Contact forces on a line: energy bounds for AAB, AAC and AABC with masses 2 : 1 : 1

Particles on a continuous line, at zero total momentum, have H = Σpᵢ²/2mᵢ − Σgᵢⱼ δ(xᵢ − xⱼ), with ħ = 1, masses m_A = 2, m_B = 1 and m_C = 1, and couplings g_AA = 0, g_AB = 2, g_AC = 3 and g_BC = 2. Like particles are bosons. Bound the bottom E of the spectrum of AAB, AAC and AABC, and test its stability.

Bounds given as decimals are rounded outwards (lower ones down, upper ones up), and decimal values of ε down. Percentages come from the printed numbers.

Pairs. If the kinetic energy is shared out as Σaᵢⱼpᵢⱼ², with pᵢⱼ conjugate to xᵢ − xⱼ, each attractive pair contributes at least −g²/4a. With μ the reduced mass, the naive a = 1/[2μ(N − 1)], for N particles, drops the pairs' overall motion, and Hall and Post's a = (mᵢ + mⱼ)/(2μΣm) does not. Their optimized version also mixes spectators' momenta into each pᵢⱼ (particles are numbered alphabetically). Percentages are gaps to the best upper bound, relative to its size.
For AAB, the attractive pairs AB get a = 3/8 and E ≥ 2 × (−8/3) = −16/3 (85%), or a = 9/20 and E ≥ 2 × (−20/9) = −40/9 (54%). With p₁₃ = (p₁ − p₃)/2 − (2/17)p₂, the shares can be a = 0.6541, rounded down, and E ≥ −3.058 (5.9%).
For AAC, the attractive pairs AC get a = 3/8 and E ≥ 2 × (−6) = −12 (85%), or a = 9/20 and E ≥ 2 × (−5) = −10 (54%). With p₁₃ = (p₁ − p₃)/2 − (2/17)p₂, the shares can be a = 0.6541, rounded down, and E ≥ −6.880 (5.9%).
For AABC, the attractive pairs AB, AC and BC get a = (1/4, 1/4, 1/3) and E ≥ 2 × (−4) + 2 × (−9) − 3 = −29 (107%), or a = (3/8, 3/8, 1/3) and E ≥ 2 × (−8/3) + 2 × (−6) − 3 = −61/3 (45%). With p₁₃ = (p₁ − p₃)/2 + (1/29)p₂ + (7/58)p₄, p₁₄ = (p₁ − p₄)/2 − (1/16)p₂ + (1/24)p₃ and p₃₄ = (p₃ − p₄)/2 − (5/62)(p₁ + p₂), the shares can be a = (0.3905, 0.5218, 0.3928), rounded down, and E ≥ −16.30 (17%).

Orderings. Cut space into the orderings of the particles, and split each contact's g into shares y and y′ for the two orderings that meet there. In one ordering, give the particles numbers u that step up by y from left to right. Completing the squares |∂ᵢΨ + 2mᵢuᵢΨ|², with Σmu shifted to 0, absorbs those shares and leaves the energy ε = −2[Σmu² − (Σmu)²/Σm], so E ≥ min ε. One choice is y = g/2. Another is Barta's, 2mᵢuᵢ = −∂ᵢ ln ψ for ψ = exp(−Σκᵢⱼ|xᵢ − xⱼ|) with κ = μg, and then ε is ψ's local energy. Mirror images are counted together.
For AAB, κ = 0 (AA) and 4/3 (AB).
ordering | ε for y = g/2 | 2mu from ψ | its ε
AAB | −8/5 | −4/3, −4/3, 8/3 | −40/9
ABA | −8 | −4/3, 0, 4/3 | −8/9
Halving is limited by ABA, where u = (0, 1, 2) and E ≥ −2[9 − 5²/5] = −8 (177%). Barta's choice is limited by AAB, and gives E ≥ −40/9 (54%).
For AAC, κ = 0 (AA) and 2 (AC).
ordering | ε for y = g/2 | 2mu from ψ | its ε
AAC | −18/5 | −2, −2, 4 | −10
ACA | −18 | −2, 0, 2 | −2
Halving is limited by ACA, where u = (0, 3/2, 3) and E ≥ −2[81/4 − (15/2)²/5] = −18 (177%). Barta's choice is limited by AAC, and gives E ≥ −10 (54%).
For AABC, κ = 0 (AA), 4/3 (AB), 2 (AC) and 1 (BC).
ordering | ε for y = g/2 | 2mu from ψ | its ε
AABC | −7 | −10/3, −10/3, 5/3, 5 | −175/9
AACB | −35/3 | −10/3, −10/3, 3, 11/3 | −151/9
ABAC | −221/12 | −10/3, −1, −2/3, 5 | −143/9
ABCA | −77/3 | −10/3, −1, 1, 10/3 | −59/9
ACAB | −341/12 | −10/3, −1, 2/3, 11/3 | −91/9
BAAC | −77/12 | −11/3, −2/3, −2/3, 5 | −175/9
Halving is limited by ACAB, where u = (0, 3/2, 3, 4) and E ≥ −2[145/4 − (23/2)²/6] = −341/12 (103%). Barta's choice is limited by AABC, and gives E ≥ −175/9 (39%).

Best shares. Maximizing min ε, with y + y′ ≥ g at each contact, is a convex problem, whose solution is rounded here. The last column compares its multipliers with the orderings' probabilities in the best one-term trial state, each rounded so that they add up to 1. For AAB:
ordering | y | ε | probability
AAB | 0, 1.38 | −3.048 | 0.691 / 0.586
ABA | 0.62, 0.62 | −3.076 | 0.309 / 0.414
So E ≥ −3.076, and with six decimals in y, E ≥ −3.056 (5.8%, 0.05 s).
For AAC:
ordering | y | ε | probability
AAC | 0, 2.07 | −6.856 | 0.691 / 0.591
ACA | 0.93, 0.93 | −6.920 | 0.309 / 0.409
So E ≥ −6.920, and with six decimals in y, E ≥ −6.876 (5.8%, <0.01 s).
For AABC:
ordering | y | ε | probability
AABC | 0, 1.4, 1.46 | −14.23 | 0.142 / 0.123
AACB | 0, 2.02, 0.54 | −14.28 | 0.171 / 0.158
ABAC | 0.54, 0.6, 2.08 | −14.36 | 0.164 / 0.158
ABCA | 0.65, 1, 0.92 | −14.26 | 0.136 / 0.182
ACAB | 0.74, 0.98, 1.35 | −14.26 | 0.181 / 0.203
BAAC | 1.46, 0, 2.26 | −14.27 | 0.206 / 0.176
So E ≥ −14.36, and with six decimals in y, E ≥ −14.28 (2.1%, 0.03 s).

Upper bounds. The state exp(−Σ c × gap between neighbours) is continuous if each rate c depends only on the two groups that the gap separates, and an ordering then has weight Π1/c, as does its mirror image.
For AAB, ψ has c = 4/3 (A|AB) and 8/3 (B|AA), and the weighted mean of its ε gives E ≤ −8/3. Rates (1.7, 2.4) give −2.846, and a sum of six such terms gives −2.888 (0.3 s).
For AAC, ψ has c = 2 (A|AC) and 4 (C|AA), and the weighted mean of its ε gives E ≤ −6. Rates (2.6, 3.6) give −6.405, and a sum of six such terms gives −6.498 (0.3 s).
For AABC, ψ has c = 10/3 (A|ABC), 11/3 (B|AAC), 5 (C|AAB), 20/3 (AA|BC) and 13/3 (AB|AC), and the weighted mean of its ε gives E ≤ −13.42. Rates (4, 3.6, 4.6, 6.3, 4.9) give −13.87, and a sum of six such terms gives −13.99 (5.6 s).

Result. The same method bounds the fragments, whose energies are the break-up thresholds. For AAB, −3.056 ≤ E ≤ −2.888. The thresholds obey E(AB) ≥ −4/3 and E(AA) ≥ 0, so AAB is stable by at least 1.5. For AAC, −6.876 ≤ E ≤ −6.498. The thresholds obey E(AC) ≥ −3 and E(AA) ≥ 0, so AAC is stable by at least 3.4. For AABC, −14.28 ≤ E ≤ −13.99. The thresholds obey E(ABC) ≥ −6.89, E(AAC) ≥ −6.88, E(AC) + E(AB) ≥ −4.34 and E(AAB) ≥ −3.06, and the rest are no lower than the last, so AABC is stable by at least 7.1.